Local-energy lower bounds in the Pᵉ sector of charges −3, −1, +4 with masses 2, 1, ∞

Particles 1, 2 and 3 have charges −3, −1, +4 and masses 2, 1, ∞, and move in continuous space. With ħ = 1,
H = p₁²/4 + p₂²/2 − 12/r₁ − 4/r₂ + 3/r₁₂,
where r₁ and r₂ are measured from particle 3.
The Pᵉ sector has L = 1 and even parity. It has no s orbitals, so its continuum starts at E∞ = −36, the 2p energy of the pair (1, 3). Bound the bottom E₁ of its spectrum from below without knowing any higher level, with gaps relative to the binding energy B = E∞ − E₁.

Bounds and the final range are rounded outwards (lower ends down, upper ends up). Gaps come from the printed numbers.

Barta's inequality. Every function of the sector with L_z = 1 is A times a function of r₁, r₂, r₁₂, with wⱼ = xⱼ + iyⱼ and A = w₁z₂ − z₁w₂. Take φ = N exp(−S) with N = A, which needn't be normalizable. Writing ψ = φf gives ⟨H⟩ = ∫ |φ|² Σᵢ|∇ᵢf|²/(2mᵢ) + ⟨Hφ/φ⟩, so E₁ is at least the infimum of the local energy Hφ/φ = V + Σᵢ(ΔᵢS − |∇ᵢS|² + 2∇ᵢS·∇ᵢN/N)/(2mᵢ), as the kinetic energy annihilates N. The poles of the potential V cancel if S's slope in each distance is exactly that pair's reduced mass times its attraction, divided by 1 plus the order of N's zero where that pair meets, here 2 × 12/2, 1 × 4/2 and −(2/3) × 3/2. That gives S₀ = 12r₁ + 2r₂ − r₁₂ and, with θᵢ the angle at particle i,
Hφ/φ = −38.75 + 6 cos θ₁ + 2 cos θ₂.
This is least on a straight line, since a stationary triangle would need all three cosines' coefficients to share a strict sign. With particle 1, 2 or 3 in the middle it is −42.75, −34.75 or −30.75, so E₁ ≥ −42.75. Dropping the repulsion gives −38, which is better. From above, 111 Hylleraas terms give E₁ ≤ −36.1264, which sets the scale B ≈ 0.1264.

Cubic corrections. Take S = S₀ + P/(ℓ² + r₁² + r₂²) with ℓ = 0.2, where the cubic P leaves those slopes unchanged wherever two particles meet. Hφ/φ is concave in P, so the best P solves a convex problem. Its terms were dropped one at a time, always the one least missed on a sample of triangles. The table admits them in the reverse order, and gives the best bound so far:
term added | E₁ ≥ | gap/B
r₂(r₁² − r₁₂²) | −42.75 | 52
r₂² | −40.45 | 34
r₁³ | −37.77 | 13
r₁² | −37.14 | 8.0
r₂³ | −36.758 | 5.0
r₁₂³ | −36.577 | 3.6
[r₁r₂(r₁ + r₂ − r₁₂) + r₁₂(r₁² + r₂²)/2] | −36.308 | 1.4
r₁(r₂² − r₁₂²) | −36.254 | 1.0
r₁₂² | −36.2262 | 0.79
r₁₂(r₁² − r₂²) | −36.2185 | 0.73
With all the terms, ℓ = 0.4 gives −36.2076, ℓ = 0.9 gives −36.351, ℓ = 2 gives −36.872 and ℓ = 5 gives −38.42.

Certificates. Clearing denominators turns Hφ/φ − E into a polynomial of degree 11, and its Bernstein coefficients are checked to be nonnegative on boxes of size and shape that cover all triangles, however large. With P's coefficients rounded, which can cost a little,
P = 0.12r₂² − 0.72r₂(r₁² − r₁₂²) proves E₁ ≥ −40.46;
P = 0.049r₂² − 0.57r₁³ − 0.54r₂(r₁² − r₁₂²) proves E₁ ≥ −37.8;
P = 2.356r₁² + 2.044r₂² − 1.505r₁³ − 1.025r₂³ − 0.3532r₁₂³ − 0.9461r₂(r₁² − r₁₂²) + 0.3212[r₁r₂(r₁ + r₂ − r₁₂) + r₁₂(r₁² + r₂²)/2] proves E₁ ≥ −36.31. On a few triangles, the local energy of S₀ compares as follows with that for the last P, whose three parts use the unrounded slopes:
r₁, r₂, r₁₂ | Hφ/φ for S₀ | S's three slopes | V | terms linear in S | quadratic term | Hφ/φ
0.07, 0.14, 0.14 | −35.50 | 14.9, 6.96, −0.735 | −178.57 | 297.84 | −74.61 | 44.66
0.07, 0.14, 0.21 | −30.75 | 14.9, 7.27, −0.850 | −185.71 | 304.75 | −69.91 | 49.13
0.07, 0.35, 0.28 | −42.75 | 12.5, 2.95, −0.313 | −172.14 | 188.95 | −44.75 | −27.94
0.07, 0.35, 0.42 | −30.75 | 12.4, 3.18, −0.380 | −175.71 | 186.62 | −39.95 | −29.04
0.14, 0.07, 0.07 | −34.75 | 17.3, 4.43, −0.925 | −100.00 | 215.67 | −81.05 | 34.62
0.21, 0.28, 0.35 | −33.55 | 12.7, 3.23, −0.653 | −62.86 | 72.01 | −41.42 | −32.27
0.28, 0.35, 0.07 | −42.75 | 12.2, 2.19, −0.826 | −11.43 | 19.15 | −43.64 | −35.92
0.35, 0.14, 0.28 | −33.83 | 12.4, 2.69, −1.01 | −52.14 | 59.38 | −37.82 | −30.58

What holds the cubic bound down at ℓ = 0.2. The dual optimum (uncertified) is a distribution over the triangles where Hφ/φ is least. Each row merges nearby triangles and shows the heaviest:
weight | r₁, r₂, r₁₂
75% | infinitely large, as 0.01 : 1.00 : 1.00
21% | 0.191, 0.741, 0.807
3% | 0.265, 0.722, 0.457 (flat)
1% | all others

Higher degrees. Take S = S₀ + P/(ℓ² + r₁² + r₂²)ⁿ, with P of degree 2n + 1 and ℓ from a coarse scan:
n | coefficients | ℓ | E₁ ≥ | gap/B | seconds
1 | 10 | 0.4 | −36.2076 | 0.64 | 1
2 | 40 | 2 | −36.174 | 0.38 | 10
3 | 98 | 3 | −36.1438 | 0.14 | 90
At n = 3 the proof falls short of the optimum on sampled triangles by over 15% of the gap, so these functions may allow a better bound.
So −36.1438 ≤ E₁ ≤ −36.1264. The binding energy lies between 0.1264 and 0.1438.